An entropy bound for a polygonal well

(a) A particle in the plane has H = −∇² + N (ħ²/2m = 1), where N = max[|x − 2y|, |3x − y|, |x + y|]. Enclose its lowest energy E₀.
(b) As in (a), with N = max[|x − 2y|, |3x − y|, |2x + y|].
(c) As in (a), with N = max[|−4x − y|, |x − 2y|, |3x − y|].

Bounds are rounded outwards (lower ones down, upper ones up). Percentage gaps come from the rounded numbers as printed.

(a) Cut the polygon N ≤ 1 into triangles from the origin, which come in opposite pairs. Half of the polygon's sides are
  x − 2y = 1 from (−1/3, −2/3) to (1/5, −2/5): area 2/15, |∇N|² = 5
  3x − y = 1 from (1/5, −2/5) to (1/2, 1/2): area 3/20, |∇N|² = 10
  x + y = 1 from (1/2, 1/2) to (1/3, 2/3): area 1/12, |∇N|² = 2
So its area is A = 2(2/15 + 3/20 + 1/12) = 11/15, and |∇N|² has the mean μ = 2(2/3 + 3/2 + 1/6)/(11/15) = 70/11.

The logarithmic Sobolev inequality and Gibbs's principle give βE₀ ≥ 2 + ln(πβ/Z) for every β > 0, where Z = ∫exp(−βN) = 2A/β². The best β makes the right side 3. The logarithmic Sobolev bound is E₀ ≥ 3(π/(2eA))^(1/3) = 3(15π/(22e))^(1/3) > 2.77.

The state exp(−aN²/2) has the energy μa + √(π/(4a)). The best width of the trial state gives E₀ ≤ 3(πμ/16)^(1/3) = 3(35π/88)^(1/3) < 3.24.

So 2.77 ≤ E₀ ≤ 3.24, a gap of 15% of the upper bound. A grid gives about 2.96 (uncertified).

(b) Half of the polygon's sides are
  x − 2y = 1 from (−1/5, −3/5) to (1/5, −2/5): area 1/10, |∇N|² = 5
  3x − y = 1 from (1/5, −2/5) to (2/5, 1/5): area 1/10, |∇N|² = 10
  2x + y = 1 from (2/5, 1/5) to (1/5, 3/5): area 1/10, |∇N|² = 5
So its area is A = 2(1/10 + 1/10 + 1/10) = 3/5, and |∇N|² has the mean μ = 2(1/2 + 1 + 1/2)/(3/5) = 20/3.

The logarithmic Sobolev bound is E₀ ≥ 3(π/(2eA))^(1/3) = 3(5π/(6e))^(1/3) > 2.96.

The best width of the trial state gives E₀ ≤ 3(πμ/16)^(1/3) = 3(5π/12)^(1/3) < 3.29.

So 2.96 ≤ E₀ ≤ 3.29, a gap of 10% of the upper bound. A grid gives about 3.09 (uncertified).

(c) Half of the polygon's sides are
  −4x − y = 1 from (−2/7, 1/7) to (−1/9, −5/9): area 11/126, |∇N|² = 17
  x − 2y = 1 from (−1/9, −5/9) to (1/5, −2/5): area 7/90, |∇N|² = 5
  3x − y = 1 from (1/5, −2/5) to (2/7, −1/7): area 3/70, |∇N|² = 10
So its area is A = 2(11/126 + 7/90 + 3/70) = 131/315, and |∇N|² has the mean μ = 2(187/126 + 7/18 + 3/7)/(131/315) = 1450/131.

The logarithmic Sobolev bound is E₀ ≥ 3(π/(2eA))^(1/3) = 3(315π/(262e))^(1/3) > 3.34.

The best width of the trial state gives E₀ ≤ 3(πμ/16)^(1/3) = 3(725π/1048)^(1/3) < 3.89.

So 3.34 ≤ E₀ ≤ 3.89, a gap of 14% of the upper bound. A grid gives about 3.55 (uncertified).